A one-dimensional cluster ABCD with contact forces

The real line holds one particle A of mass 2, one particle B of mass 3, one particle C of mass 3 and one particle D of mass 2. H = Σpᵢ²/2mᵢ + Σgᵢⱼδ(xᵢ − xⱼ) over six pairs (ħ = 1), where g(AB) = −3, g(AC) = 1, g(AD) = −3, g(BC) = −1, g(BD) = 1 and g(CD) = −4. Is ABCD stable, and where is the bottom E of its spectrum?

Decimal bounds, including those on the margin of stability, are rounded outwards (lower ones down, upper ones up). Percentages come from the printed bounds.

A pair of reduced mass μ has the cusp exp(−κ|x|), with κ = −μg: κ(AB) = 3 × 6/5 = 18/5, κ(AC) = −1 × 6/5 = −6/5, κ(AD) = 3 × 1 = 3, κ(BC) = 1 × 3/2 = 3/2, κ(BD) = −1 × 6/5 = −6/5 and κ(CD) = 4 × 6/5 = 24/5. So AB is bound at −½ × 18/5 × 3 = −27/5, AD is bound at −½ × 3 × 3 = −9/2, BC is bound at −½ × 3/2 × 1 = −3/4 and CD is bound at −½ × 24/5 × 4 = −48/5.

Hall–Post: the internal kinetic energy is the sum of the pairs' relative ones with weights (mᵢ + mⱼ)/10, and each weight divides that pair's energy. Dropping the AC and BD repulsion leaves E ≥ −(27/5)/(1/2) − (9/2)/(2/5) − (3/4)/(3/5) − (48/5)/(1/2) = −85/2 = −42.5000.

Barta: E is at least the least Hψ/ψ of any positive ψ. The product ψ of the six cusps cancels every δ, and decays in each gap at the rate a = Σκ of the pairs spanning it. With vᵢ = −∂ᵢ ln ψ/mᵢ, the twelve orderings up to reflection have
ordering | a | v | Hψ/ψ = −Σ½mv² | probability, rounded to sum to 1
ABCD | 27/5, 21/10, 33/5 | −27/10, 11/10, −3/2, 33/10 | −2337/100 | 0.1209
ABDC | 27/5, 21/10, 51/10 | −27/10, 11/10, −3/2, 17/10 | −1569/100 | 0.1564
ACBD | 27/5, 129/10, 33/5 | −27/10, −5/2, 21/10, 33/10 | −3417/100 | 0.0197
ACDB | 27/5, 129/10, 39/10 | −27/10, −5/2, 9/2, 13/10 | −789/20 | 0.0333
ADBC | 27/5, 6, 51/10 | −27/10, −3/10, 3/10, 17/10 | −237/20 | 0.0547
ADCB | 27/5, 6, 39/10 | −27/10, −3/10, 7/10, 13/10 | −213/20 | 0.0716
BACD | 39/10, 21/10, 33/5 | −13/10, 9/10, −3/2, 33/10 | −1761/100 | 0.1674
BADC | 39/10, 21/10, 51/10 | −13/10, 9/10, −3/2, 17/10 | −993/100 | 0.2166
BCAD | 39/10, 6, 33/5 | −13/10, −7/10, −3/10, 33/10 | −57/4 | 0.0586
BDAC | 39/10, 129/10, 51/10 | −13/10, −9/2, 39/10, 17/10 | −4233/100 | 0.0352
CABD | 51/10, 129/10, 33/5 | −17/10, −39/10, 21/10, 33/10 | −741/20 | 0.0208
CBAD | 51/10, 6, 33/5 | −17/10, −3/10, −3/10, 33/10 | −309/20 | 0.0448
The least value, in BDAC, proves E ≥ −4233/100 = −42.3300. The probabilities go as 1/Πa, and averaging with their unrounded values gives E ≤ −17.5650.

The v need not be a gradient. Squaring ∂ᵢ + mᵢvᵢ proves E ≥ −max Σ½mv² whenever the separation speeds of two neighbours, before and after their exchange, add up to at least −2g: 6 for AB, −2 for AC, 6 for AD, 2 for BC, −2 for BD and 8 for CD. The optimum rounds to this, with v reversed and negated in mirror images.
ordering | v | Σ½mv²
ABCD | −2.64, 0.75, −1.12, 3.17 | 19.74385
ABDC | −3, 1.06, −1.67, 2.04 | 19.7167
ACBD | −1.86, −2.07, 1.8, 2.24 | 19.76455
ACDB | −1.84, −1.78, 3.26, 0.82 | 19.7744
ADBC | −3.45, −0.41, 0.32, 2.24 | 19.7506
ADCB | −3.22, −1.45, 1.51, 1.59 | 19.6832
BACD | −1.61, 1, −1.36, 3.47 | 19.70345
BADC | −2.29, −0.35, −0.39, 2.78 | 19.73335
BCAD | −1.61, −0.73, −0.37, 3.86 | 19.724
BDAC | −0.58, −3.19, 2.85, 0.79 | 19.73935
CABD | −1.16, −2.95, 1.63, 2.24 | 19.72385
CBAD | −1.94, −0.82, 0.6, 3.56 | 19.6876
In BACD, for instance, BA has 2.61 + 3.39 = 6 with ABCD, AC has −2.36 + 0.36 = −2 with BCAD and CD has 4.83 + 3.17 = 8 with BADC. Hence E ≥ −19.7744.

For an upper bound, let the rate in a gap depend freely on the two groups that it separates: a = 5.7 for A–BCD, 4.7 for B–ACD, 6.1 for C–ABD, 6.7 for D–ABC, 3.6 for AB–CD, 11.7 for AC–BD and 7.5 for AD–BC.
ordering | probability, rounded to sum to 1 | v | Σ½mv² | contacts Σga
ABCD | 0.1201 | −2.85, 0.7, −31/30, 3.35 | 21.68 | −17.1 − 3.6 − 26.8 = −47.5
ABDC | 0.1319 | −2.85, 0.7, −1.25, 61/30 | 16.62 | −17.1 + 3.6 − 24.4 = −37.9
ACBD | 0.0369 | −2.85, −2, 5/3, 3.35 | 29.51 | 5.7 − 11.7 + 6.7 = 0.7
ACDB | 0.0527 | −2.85, −2, 3.5, 47/30 | 30.05 | 5.7 − 46.8 + 4.7 = −36.4
ADBC | 0.0633 | −2.85, −0.9, 7/15, 61/30 | 15.46 | −17.1 + 7.5 − 6.1 = −15.7
ADCB | 0.0822 | −2.85, −0.9, 14/15, 47/30 | 13.92 | −17.1 − 30 − 4.7 = −51.8
BACD | 0.1456 | −47/30, 0.55, −31/30, 3.35 | 16.81 | −14.1 + 3.6 − 26.8 = −37.3
BADC | 0.1599 | −47/30, 0.55, −1.25, 61/30 | 11.75 | −14.1 − 10.8 − 24.4 = −49.3
BCAD | 0.0699 | −47/30, −14/15, 0.4, 3.35 | 16.37 | −4.7 + 7.5 − 20.1 = −17.3
BDAC | 0.0492 | −47/30, −3.5, 2.8, 61/30 | 29.97 | 4.7 − 35.1 + 6.1 = −24.3
CABD | 0.0345 | −61/30, −2.8, 5/3, 3.35 | 29.43 | 6.1 − 35.1 + 6.7 = −22.3
CBAD | 0.0538 | −61/30, −7/15, 0.4, 3.35 | 17.91 | −6.1 − 22.5 − 20.1 = −48.7
The unrounded entries give E ≤ −18.4379, and sums of 3, 8 and 24 such functions give −18.5407, −18.7091 and −18.8017 (0.67 s).

Against E ≤ −18.8017, relative gaps are 126% for Hall–Post, 125% for Barta and 4.9% for the unrounded v, whose bound is −19.7274 (20 ms). Dropping the AC repulsion lowers that to −21.813. Dropping the BD repulsion lowers that to −21.698. Uncertified, the optimum's multipliers (and the trial state) give probability 0.116 (0.146) to BADC, 0.140 (0.131) to BACD and 0.129 (0.125) to ABCD, the trial state's three likeliest orderings, while ⟨δ⟩ is 3.74 (3.68) for AB, 1.61 (2.00) for AC, 3.31 (3.02) for AD, 1.98 (2.27) for BC, 1.47 (1.88) for BD and 4.85 (4.79) for CD.

The same bound on the fragments gives thresholds of −15 for AB + CD, at least −13.6158 for B + ACD, at least −9.7190 for A + BCD, at least −9.4558 for C + ABD, at least −5.5935 for D + ABC, −21/4 for AD + BC and 0 for AC + BD. So ABCD is stable, by at least 3.8017 and at most 4.7274, against AB + CD.